Exact dimer ground states of a spin-1 chain with one dimer and a lone spin per cell

Each cell n ∈ ℤ has spins aₙ, bₙ and cₙ of length 1 (ħ = 1), in that order. With Tₙ = aₙ + bₙ,

H = D + λV, D = Σₙ 0.5 Tₙ², V = Σₙ [cₙ·Tₙ₊₁ + 2 aₙ₊₁·Tₙ + bₙ₊₁·Tₙ].

Singlets on these dimers have energy 0. Bracket the range −λ₋ ≤ λ ≤ λ₊ in which no state is lower.

Bounds are rounded outwards (lower ones down, upper ones up), but values after ≈ are rounded to the nearest. Percentages come from the printed bounds.

If C is a spin, or a sum of spins, outside a dimer of total spin T, and has length at most ℓ, then −r T²/2 ≤ C·T ≤ ℓ T²/2, with r = 1 for ℓ = ½ and ℓ + 1 otherwise, the triplet being the worst case. H ≥ 0 as long as each dimer's term in D pays for its terms in λV.

For λ > 0, the terms of V, grouped by dimer, obey (cₙ₋₁ + aₙ₊₁ + bₙ₊₁)·Tₙ + aₙ₊₁·Tₙ ≥ −(4 + 2) Tₙ²/2, so λ₊ ≥ 1/6. H is also the sum of the translates of

0.25 T₁² + 0.25 T₂² + λ[c₁·T₂ + 2 a₂·T₁ + b₂·T₁],

which on a₁…b₂ first turns negative at |λ| = 0.2500 for total spin 0, 0.2417 for 1, 0.3214 for 2 and 0.5244 for 3 (and no sooner for any other), so λ₊ ≥ 0.241.

Any state with ⟨λV⟩ < 0 wins once |λ| > ⟨D⟩/|⟨V⟩|. Trial states that gained little or nothing are left out. As a product state that repeats every two cells, couple c₁ + a₃ (spin 2) with b₂ to total spin 1, pointing up, so that, for example, ⟨c₁·b₂⟩ = −3/2, ⟨cᶻ₁⟩ = 3/4 and ⟨bᶻ₂⟩ = −1/2; likewise c₂ + a₄ with b₃, pointing down. Per cell this has ⟨D⟩ = 19/8 and ⟨V⟩ = −109/16, so λ₊ ≤ 38/109 ≈ 0.3486. Matrix-product states of bond dimension χ give λ₊ ≤ 2.9633/9.1570 ≤ 0.3237 (χ = 4), 0.9717/3.3119 ≤ 0.2934 (χ = 8), 0.9374/3.2253 ≤ 0.2907 (χ = 16) and 0.9374/3.2330 ≤ 0.29 (χ = 32). Sharing each term among its copies in a cluster, equally or optimally, gives these lower bounds on λ₊:

best cluster tried of each length | equal shares | optimized | short of 0.29 by | time
a₁…b₂ | 0.241 | 0.241 | 17% | 0.04 s
c₁…b₃ | 0.238 | 0.241 | 17% | 0.09 s
a₁…a₃ | 0.166 | 0.258 | 11% | 0.3 s
a₁…b₃ | 0.2339 | 0.275 | 5.2% | 4 s

So 0.275 ≤ λ₊ ≤ 0.29. The lower bound comes from the row a₁…b₃, and the upper from the state with χ = 32, by separate certificates that are not printed.

For λ < 0, the terms of −V, grouped by dimer, obey −(cₙ₋₁ + aₙ₊₁ + bₙ₊₁)·Tₙ − aₙ₊₁·Tₙ ≥ −(3 + 1) Tₙ²/2, so λ₋ ≥ 1/4. H is also the sum of the translates of

0.25 T₁² + 0.25 T₂² + λ[c₁·T₂ + 2 a₂·T₁ + b₂·T₁],

which on a₁…b₂ first turns negative at |λ| = 0.5000 for total spin 2, 0.3767 for 3, 0.4000 for 4 and 0.3750 for 5 (and no sooner for any other), so λ₋ ≥ 0.375.

As a product state that repeats every cell, point a₁, b₁, c₁ up. Per cell this has ⟨D⟩ = 3 and ⟨V⟩ = 8, so λ₋ ≤ 3/8 ≈ 0.3750. So λ₋ = 3/8 exactly.